Temple's inequality for hard-core bosons on a ring of eight sites

The bonds ⟨ij⟩ are 1–2, 1–8, 2–3, 3–4, 4–5, 5–6, 6–7, 7–8. N bosons, at most one to a site, have H = Σ [V nᵢnⱼ − t(bᵢ†bⱼ + bⱼ†bᵢ)]. Enclose the lowest eigenvalue E₀ for
  (a) N = 5; t = 1; V = −1
  (b) N = 5; t = 2; V = 1
  (c) N = 5; t = 1; V = 2

Bounds on energies and overlaps are rounded outwards (lower ones down, upper ones up). Percentages come from the rounded numbers as printed.

(a) No off-diagonal element is positive, so by Perron–Frobenius some ground state is nonnegative and has every symmetry. Up to the site permutations (1 2 3 4 5 6 7 8) and (1 3)(4 8)(5 7), the amplitudes (with their weights) are ψ₁ on 11111000 (8), ψ₂ on 11110100 (16), ψ₃ on 11101100 (16), ψ₄ on 11101010 (8), ψ₅ on 11011010 (8). The weight w counts the configurations that share an amplitude. H is symmetric for the squared norm Σ wψ², and ⟨H⟩ = Σ wψ(Hψ)/Σ wψ². On the amplitudes, H acts as
  (Hψ)₁ = −4ψ₁ − 2ψ₂
  (Hψ)₂ = −ψ₁ − 4ψ₂ − ψ₃ − ψ₄
  (Hψ)₃ = −ψ₂ − 4ψ₃ − ψ₄ − ψ₅
  (Hψ)₄ = −2ψ₂ − 2ψ₃ − 2ψ₄ − 2ψ₅
  (Hψ)₅ = −2ψ₃ − 2ψ₄ − 4ψ₅

Delete row and column 4. What is left maps (1, 1, 1, 1) to (−6, −6, −6, −6), so none of its levels is below the smallest entry-by-entry ratio of the second vector to the first (Barta). By interlacing, the second level of these equations is at least β = −6. Then ⟨(H − E₀)(H − β)⟩ ≥ 0 gives E₀ ≥ ⟨H⟩ − σ²/(β − ⟨H⟩), for a state of variance σ² with ⟨H⟩ < β (Temple), while E₀ ≤ ⟨H⟩.

ψ = (1, 2, 3, 3, 4) has Hψ = (−8, −15, −21, −24, −28), and
  ⟨ψ|ψ⟩ = 8 + 64 + 144 + 72 + 128 = 416
  ⟨ψ|Hψ⟩ = −64 − 480 − 1008 − 576 − 896 = −3024
  ⟨Hψ|Hψ⟩ = 512 + 3600 + 7056 + 4608 + 6272 = 22048
So ⟨H⟩ = −3024/416 = −189/26 ≤ −7.2692 and σ² = 22048/416 − (3024/416)² ≈ 0.1583. In terms of the three sums, Temple's bound is (β⟨ψ|Hψ⟩ − ⟨Hψ|Hψ⟩)/(β⟨ψ|ψ⟩ − ⟨ψ|Hψ⟩), so E₀ ≥ [−6·(−3024) − 22048]/[−6·416 + 3024] = −244/33 ≥ −7.3940.

ψ = (5, 8, 10, 12, 13) has Hψ = (−36, −59, −73, −86, −96), and
  ⟨ψ|ψ⟩ = 200 + 1024 + 1600 + 1152 + 1352 = 5328
  ⟨ψ|Hψ⟩ = −1440 − 7552 − 11680 − 8256 − 9984 = −38912
  ⟨Hψ|Hψ⟩ = 10368 + 55696 + 85264 + 59168 + 73728 = 284224
So ⟨H⟩ = −38912/5328 = −2432/333 ≤ −7.3033 and σ² = 284224/5328 − (38912/5328)² ≈ 0.0071. Then E₀ ≥ [−6·(−38912) − 284224]/[−6·5328 + 38912] = −1586/217 ≥ −7.3088. This state's squared overlap with the ground state is at least (β − ⟨H⟩)/(β − E₀) (Eckart), and so by the lower bound at least 0.995.

Hence −7.3088 ≤ E₀ ≤ −7.3033, a gap of 0.17% of the trial energy's depth below the best unsymmetrized configuration (at −4). Numerically (uncertified) E₀ ≈ −7.30434, so the lower bound has 81% of the slack.

(b) Now
  (Hψ)₁ = 4ψ₁ − 4ψ₂
  (Hψ)₂ = −2ψ₁ + ψ₂ − 2ψ₃ − 2ψ₄
  (Hψ)₃ = −2ψ₂ + ψ₃ − 2ψ₄ − 2ψ₅
  (Hψ)₄ = −4ψ₂ − 4ψ₃ + 2ψ₄ − 4ψ₅
  (Hψ)₅ = −4ψ₃ − 4ψ₄ − 2ψ₅

Delete row and column 4. What is left maps (1, 2, 3, 5) to (−4, −6, −11, −22), so β = −22/5.

ψ = (0, 1, 2, 3, 4) has Hψ = (−4, −9, −14, −22, −28), and
  ⟨ψ|ψ⟩ = 16 + 64 + 72 + 128 = 280
  ⟨ψ|Hψ⟩ = −144 − 448 − 528 − 896 = −2016
  ⟨Hψ|Hψ⟩ = 128 + 1296 + 3136 + 3872 + 6272 = 14704
So ⟨H⟩ = −2016/280 = −36/5 = −7.2 and σ² = 14704/280 − (2016/280)² ≈ 0.6743. Then E₀ ≥ [−(22/5)·(−2016) − 14704]/[−(22/5)·280 + 2016] = −1823/245 ≥ −7.4409.

ψ = (2, 5, 8, 12, 15) has Hψ = (−12, −39, −56, −88, −110), and
  ⟨ψ|ψ⟩ = 32 + 400 + 1024 + 1152 + 1800 = 4408
  ⟨ψ|Hψ⟩ = −192 − 3120 − 7168 − 8448 − 13200 = −32128
  ⟨Hψ|Hψ⟩ = 1152 + 24336 + 50176 + 61952 + 96800 = 234416
So ⟨H⟩ = −32128/4408 = −4016/551 ≤ −7.2885 and σ² = 234416/4408 − (32128/4408)² ≈ 0.0565. Then E₀ ≥ [−(22/5)·(−32128) − 234416]/[−(22/5)·4408 + 32128] ≥ −7.3082. This state's squared overlap with the ground state is at least 0.993.

Hence −7.3082 ≤ E₀ ≤ −7.2885, a gap of 0.21% of the trial energy's depth below the best unsymmetrized configuration (at 2). Numerically E₀ ≈ −7.2933, so the lower bound has 76% of the slack.

(c) Now
  (Hψ)₁ = 8ψ₁ − 2ψ₂
  (Hψ)₂ = −ψ₁ + 5ψ₂ − ψ₃ − ψ₄
  (Hψ)₃ = −ψ₂ + 5ψ₃ − ψ₄ − ψ₅
  (Hψ)₄ = −2ψ₂ − 2ψ₃ + 4ψ₄ − 2ψ₅
  (Hψ)₅ = −2ψ₃ − 2ψ₄ + 2ψ₅

Delete row and column 5. What is left maps (1, 3, 3, 5) to (2, 6, 7, 8), so β = 8/5.

ψ = (0, 1, 2, 3, 4) has Hψ = (−2, 0, 2, −2, −2), and
  ⟨ψ|ψ⟩ = 16 + 64 + 72 + 128 = 280
  ⟨ψ|Hψ⟩ = 64 − 48 − 64 = −48
  ⟨Hψ|Hψ⟩ = 32 + 64 + 32 + 32 = 160
So ⟨H⟩ = −48/280 = −6/35 ≤ −0.1714 and σ² = 160/280 − (48/280)² ≈ 0.5420. Then E₀ ≥ [(8/5)·(−48) − 160]/[(8/5)·280 + 48] = −74/155 ≥ −0.4775.

ψ = (1, 3, 5, 10, 13) has Hψ = (2, −1, −1, −2, −4), and
  ⟨ψ|ψ⟩ = 8 + 144 + 400 + 800 + 1352 = 2704
  ⟨ψ|Hψ⟩ = 16 − 48 − 80 − 160 − 416 = −688
  ⟨Hψ|Hψ⟩ = 32 + 16 + 16 + 32 + 128 = 224
So ⟨H⟩ = −688/2704 = −43/169 ≤ −0.2544 and σ² = 224/2704 − (688/2704)² ≈ 0.0181. Then E₀ ≥ [(8/5)·(−688) − 224]/[(8/5)·2704 + 688] = −414/1567 ≥ −0.2642. This state's squared overlap with the ground state is at least 0.994.

Hence −0.2642 ≤ E₀ ≤ −0.2544, a gap of 0.23% of the trial energy's depth below the best unsymmetrized configuration (at 4). Numerically E₀ ≈ −0.25684, so the lower bound has 75% of the slack.